Electrons at fillings 2/11, 3/10 and 3/7 of bilayer graphene's N = 2 Landau level, near a stronger dielectric

Spin-polarized electrons on the infinite plane are confined to bilayer graphene's N = 2 Landau level, with ν particles per flux quantum. Lengths are in magnetic lengths ℓ, and energies in e²/ℓ. A half-space with 3 times the host's permittivity begins at distance 2, which gives each unit charge an image −0.5. The pair potential is v(r) = 1/r − 0.5/√(r² + 16), with transform v̂(k) = 2π(1 − 0.5 exp(−4k))/k. The level's form factor is F = 1 − (1/2)x + (1/16)x², with x = k². We bound ε, the least interaction energy per particle less the uniform mean field, in this projected model.

Bounds are rounded outwards: lower ones and their terms down, and upper ones (the trial states' energies) up. Gaps and percentages come from the printed numbers.

The guiding centres Rⱼ have a structure factor s = ⟨|Σⱼ exp(ik·Rⱼ)|²⟩/N ≥ 0, averaged over angles and without the mean density's peak. Write x = k² and [f] = ∫s f exp(−x/2) dx. A particle has on average aₘ = 2ν − 2(−1)ᵐ + [Lₘ] ≥ 0 partners of relative angular momentum m, with Laguerre's Lₘ(x). The statistics make aₘ = 0 for even m. With U = (1 − (1/2)x + (1/16)x²)² v̂/(4π), ε = ε₀ + [U]/2, where ε₀ = −½∫U exp(−x/2) dx = −0.32023, rounded down. Since s ≥ 0, any W ≤ U has [W] ≤ [U]. A certificate is a W whose moment the constraints bound from below. Interval arithmetic proves each inequality for all x > 0.

Those are the pair constraints. For three-fermion operators O, ⟨O†O + OO†⟩ ≥ 0 gives matrix conditions on the same unknowns. T2 is for a pair with odd m and a hole with angular momentum j about it, up to some m + j. Its diagonal is aₘ/4 + [ψ] ≥ 1, where ψ = 2(i!/(i + l)!) xˡ Lᵢ⁽ˡ⁾(x)² exp(−x/2), i = min(m, j) and l = |m − j|. T1 is for three particles, up to some total angular momentum, and starts with 3a₁ + a₃ ≥ 16 − 16/(3ν).

ν = 2/11.
W = 0.216L₀ + 0.1269L₁ + 0.0769L₂ + 0.0254L₃ + 0.0232L₄ + 0.0051L₅ = 0.4735 − 0.4752x + 0.3433x²/2 − 0.1692x³/6 + 0.0487x⁴/24 − 0.0051x⁵/120 ≤ U

x | 0.5 | 1 | 1.4 | 2 | 4 | 5.4 | 7 | 10
U | 0.4022 | 0.1568 | 0.0751 | 0.0221 | 0 | 0.0032 | 0.0598 | 0.8005
W | 0.2754 | 0.1437 | 0.0748 | 0.0152 | −0.0098 | 0.0025 | 0.0431 | 0.7282

So [W] = 0.3174 − 0.947ν + 0.1269a₁ + 0.0254a₃ + 0.0051a₅, and ε ≥ −0.32023 + 0.07260 = −0.24763.

ν = 3/10.
W = 0.1022L₀ + 0.0536L₁ + 0.0325L₂ + 0.0114L₄ + 0.0009L₅ = 0.2006 − 0.1687x + 0.1099x²/2 − 0.0546x³/6 + 0.0159x⁴/24 − 0.0009x⁵/120 ≤ U

x | 0.5 | 1 | 2.3 | 4 | 8.1 | 15 | 23.4
U | 0.4022 | 0.1568 | 0.0107 | 0 | 0.1939 | 7.383 | 57.19
W | 0.1289 | 0.0784 | 0.0106 | −0.0155 | 0.1936 | 7.165 | 55.76

So [W] = 0.1832 − 0.4012ν + 0.0536a₁ + 0.0009a₅, and ε ≥ −0.32023 + 0.03142 = −0.28881.

ν = 3/7.
W = 0.0747L₀ + 0.0385L₁ + 0.0275L₂ + 0.0118L₄ + 0.0009L₅ = 0.1534 − 0.1452x + 0.1073x²/2 − 0.0562x³/6 + 0.0163x⁴/24 − 0.0009x⁵/120 ≤ U

x | 0.5 | 1 | 2 | 2.9 | 4 | 6.2 | 10 | 15
U | 0.4022 | 0.1568 | 0.0221 | 0.0017 | 0 | 0.0184 | 0.8005 | 7.383
W | 0.0931 | 0.0532 | 0.0133 | 0.0016 | −0.0023 | 0.0180 | 0.7414 | 7.122

So [W] = 0.1492 − 0.3068ν + 0.0385a₁ + 0.0009a₅, and ε ≥ −0.32023 + 0.00885 = −0.31138.

Upper bounds come from Hartree–Fock states. Uniform occupation gives νε₀, and each density wave adds its direct energy less its exchange. Each crystal starts as named and is iterated towards self-consistency, which changes its pattern where marked. Three crystals that converged poorly, and one with nearly the same aₘ as another, are left out.

State | ν = 2/11 | ν = 3/10 | ν = 3/7
uniform occupation | −0.0582 | −0.0960 | −0.1372
stripes | −0.1919 (period 5.3) | −0.2289 (period 4.6) | −0.2526 (period 4.3)
triangular Wigner crystal | −0.2281 | −0.2568 | −0.2672
triangular crystal of 2-particle bubbles | – | −0.2180 | −0.2552
triangular crystal of 4-particle bubbles | – | −0.2314 (relaxed to another pattern) | –
triangular crystal of 3-particle bubbles | – | – | −0.2330

Optimized lower bounds follow, first from the pair constraints up to a given m, and last with one group of them left out.

Constraints | ν = 2/11 | ν = 3/10 | ν = 3/7 | Time
s ≥ 0 alone | −0.3203 | −0.3203 | −0.3203 | –
m ≤ 1 | −0.3143 | −0.3189 | −0.3202 | 0.05 s
m ≤ 3 | −0.2787 | −0.3029 | −0.3180 | 0.1 s
m ≤ 5 | −0.2472 | −0.2885 | −0.3113 | 0.08 s
m ≤ 7 | −0.2436 | −0.2869 | −0.3107 | 0.1 s
m ≤ 11 | −0.2432 | −0.2863 | −0.3106 | 0.1 s
m ≤ 15 | −0.2432 | −0.2858 | −0.3106 | 0.1 s
m ≤ 19 | −0.2430 | −0.2858 | −0.3106 | 0.2 s
pairs and T1 to 15 | −0.2430 | −0.2858 | −0.3092 | 0.3 s
pairs and T2 to 4 | −0.2430 | −0.2857 | −0.3106 | 0.2 s
pairs and T2 to 10 | −0.2429 | −0.2836 | −0.2997 | 0.4 s
pairs and T1 to 15 and T2 to 16 | −0.2422 | −0.2792 | −0.2980 | 1.9 s
m ≤ 19 without the statistics' zeros | −0.2431 | −0.2876 | −0.3111 | –
m ≤ 19 without aₘ ≥ 0 | −0.3165 | −0.3170 | −0.3176 | –

With gaps relative to the best trial state's gain over uniform occupation:
At ν = 2/11, −0.2422 ≤ ε ≤ −0.2281 (8.3%); T1 and T2 close 5.4% of the gap that pairs leave.
At ν = 3/10, −0.2792 ≤ ε ≤ −0.2568 (14%); T1 and T2 close 23% of the gap that pairs leave.
At ν = 3/7, −0.2980 ≤ ε ≤ −0.2672 (24%); T1 and T2 close 29% of the gap that pairs leave.

The first amplitudes at the relaxations' optima are uncertified, and 0 means under 0.0005.

m | 1 | 3 | 5 | 7
pseudopotential Vₘ | 0.372 | 0.215 | 0.155 | 0.121
ν = 2/11: aₘ with pair constraints | 0 | 0 | 0 | 0
with T1 and T2 | 0 | 0 | 0 | 0.57
in the best trial state | 0.01 | 0.09 | 0.46 | 1.09
ν = 3/10: aₘ with pair constraints | 0 | 0.06 | 3.50 | 2.79
with T1 and T2 | 0 | 1.04 | 1.85 | 0.91
in the best trial state | 0.17 | 1.05 | 1.92 | 1.68
ν = 3/7: aₘ with pair constraints | 0 | 3.47 | 0.99 | 3.27
with T1 and T2 | 0.25 | 3.05 | 1.78 | 0.89
in the best trial state | 0.74 | 2.22 | 2.08 | 1.27